A one-dimensional cluster A₂BC with contact forces

The real line holds two bosons A of mass 4, one particle B of mass 4 and one particle C of mass 1. H = Σpᵢ²/2mᵢ + Σgᵢⱼδ(xᵢ − xⱼ) over six pairs (ħ = 1), where g(AA) = −1, g(AB) = −1, g(AC) = −1 and g(BC) = −2. Is A₂BC stable, and where is the bottom E of its spectrum?

Decimal bounds, including those on the margin of stability, are rounded outwards (lower ones down, upper ones up). Percentages come from the printed bounds.

A pair of reduced mass μ has the cusp exp(−κ|x|), with κ = −μg: κ(AA) = 1 × 2 = 2, κ(AB) = 1 × 2 = 2, κ(AC) = 1 × 4/5 = 4/5 and κ(BC) = 2 × 4/5 = 8/5. So A₂ is bound at −½ × 2 × 1 = −1, AB is bound at −½ × 2 × 1 = −1, AC is bound at −½ × 4/5 × 1 = −2/5 and BC is bound at −½ × 8/5 × 2 = −8/5.

Hall–Post: the internal kinetic energy is the sum of the pairs' relative ones with weights (mᵢ + mⱼ)/13, and each weight divides that pair's energy. That gives E ≥ −1/(8/13) − 2 × 1/(8/13) − 2 × (2/5)/(5/13) − (8/5)/(5/13) = −2223/200 = −11.1150.

Barta: E is at least the least Hψ/ψ of any positive ψ. The product ψ of the six cusps cancels every δ, and decays in each gap at the rate a = Σκ of the pairs spanning it. With vᵢ = −∂ᵢ ln ψ/mᵢ, the six orderings up to reflection have
ordering | a | v | Hψ/ψ = −Σ½mv² | probability
AABC | 24/5, 28/5, 16/5 | −6/5, −1/5, 3/5, 16/5 | −72/25 − 2/25 − 18/25 − 128/25 = −44/5 | 168/719
AACB | 24/5, 28/5, 28/5 | −6/5, −1/5, 0, 7/5 | −72/25 − 2/25 − 98/25 = −172/25 | 96/719
ABAC | 24/5, 32/5, 16/5 | −6/5, −2/5, 4/5, 16/5 | −72/25 − 8/25 − 32/25 − 128/25 = −48/5 | 147/719
ABCA | 24/5, 32/5, 24/5 | −6/5, −2/5, 8/5, 6/5 | −72/25 − 8/25 − 32/25 − 72/25 = −184/25 | 98/719
ACAB | 24/5, 32/5, 28/5 | −6/5, −8/5, 1/5, 7/5 | −72/25 − 32/25 − 2/25 − 98/25 = −204/25 | 84/719
BAAC | 28/5, 32/5, 16/5 | −7/5, −1/5, 4/5, 16/5 | −98/25 − 2/25 − 32/25 − 128/25 = −52/5 | 126/719
The least value, in BAAC, proves E ≥ −52/5 = −10.4000. The probabilities go as 1/Πa, and averaging gives E ≤ −31336/3595 ≤ −8.7165.

The v need not be a gradient. Squaring ∂ᵢ + mᵢvᵢ proves E ≥ −max Σ½mv² whenever the separation speeds of two neighbours, before and after their exchange, add up to at least −2g: 2 for AA, 2 for AB, 2 for AC and 4 for BC. The optimum rounds to this, with v reversed and negated in mirror images.
ordering | v | Σ½mv²
AABC | −1.22, −0.22, 0.67, 3.1 | 8.7764
AACB | −1.31, −0.31, 0.04, 1.61 | 8.8094
ABAC | −1.22, −0.32, 0.79, 2.95 | 8.78105
ABCA | −1.3, −0.46, 1.54, 1.38 | 8.7978
ACAB | −1.34, −1.38, 0.27, 1.43 | 8.779
BAAC | −1.3, −0.2, 0.8, 2.84 | 8.7728
In AABC, for instance, AA has 2 × 1 = 2, AB has 0.89 + 1.11 = 2 with ABAC and BC has 2.43 + 1.57 = 4 with AACB. Hence E ≥ −8.8094.

For an upper bound, let the rate in a gap depend freely on the two groups that it separates: a = 5 for A–ABC, 5.7 for B–A₂C, 3 for C–A₂B, 5.8 for A₂–BC and 6.4 for AB–AC.
ordering | probability | v | Σ½mv² | contacts Σga
AABC | 0.2354 | −1.25, −0.2, 0.7, 3 | 8.685 | −5 − 5.8 − 6 = −16.8
AACB | 0.1239 | −1.25, −0.2, 0.1, 1.425 | 7.271 | −5 − 5.8 − 11.4 = −22.2
ABAC | 0.2133 | −1.25, −0.35, 0.85, 3 | 9.315 | −5 − 6.4 − 3 = −14.4
ABCA | 0.1280 | −1.25, −0.35, 1.4, 1.25 | 7.475 | −5 − 12.8 − 5 = −22.8
ACAB | 0.1123 | −1.25, −1.4, 0.175, 1.425 | 8.228 | −5 − 6.4 − 5.7 = −17.1
BAAC | 0.1871 | −1.425, −0.175, 0.85, 3 | 10.07 | −5.7 − 6.4 − 3 = −15.1
The unrounded entries give E ≤ −8.7438, and sums of 3, 8 and 24 such functions, with identical particles told apart and then symmetrized, give −8.7495, −8.7557 and −8.7570 (1.0 s).

Against E ≤ −8.7570, relative gaps are 27% for Hall–Post, 19% for Barta and 0.30% for the unrounded v, whose bound is −8.7832 (20 ms). Uncertified, the optimum's multipliers (and the trial state) give probability 0.234 (0.233) to AABC, 0.221 (0.214) to ABAC and 0.205 (0.194) to BAAC, the trial state's three likeliest orderings, while ⟨δ⟩ is 2.97 (2.99) for AA, 3.04 (3.06) for AB, 1.97 (1.93) for AC and 2.29 (2.26) for BC.

The same bound on the fragments gives thresholds of −4 for C + A₂B, at least −3.9117 for A + ABC, −13/5 for A₂ + BC, at least −2.3385 for B + A₂C and −7/5 for AB + AC. So A₂BC is stable, by at least 4.7570 and at most 4.7832, against C + A₂B.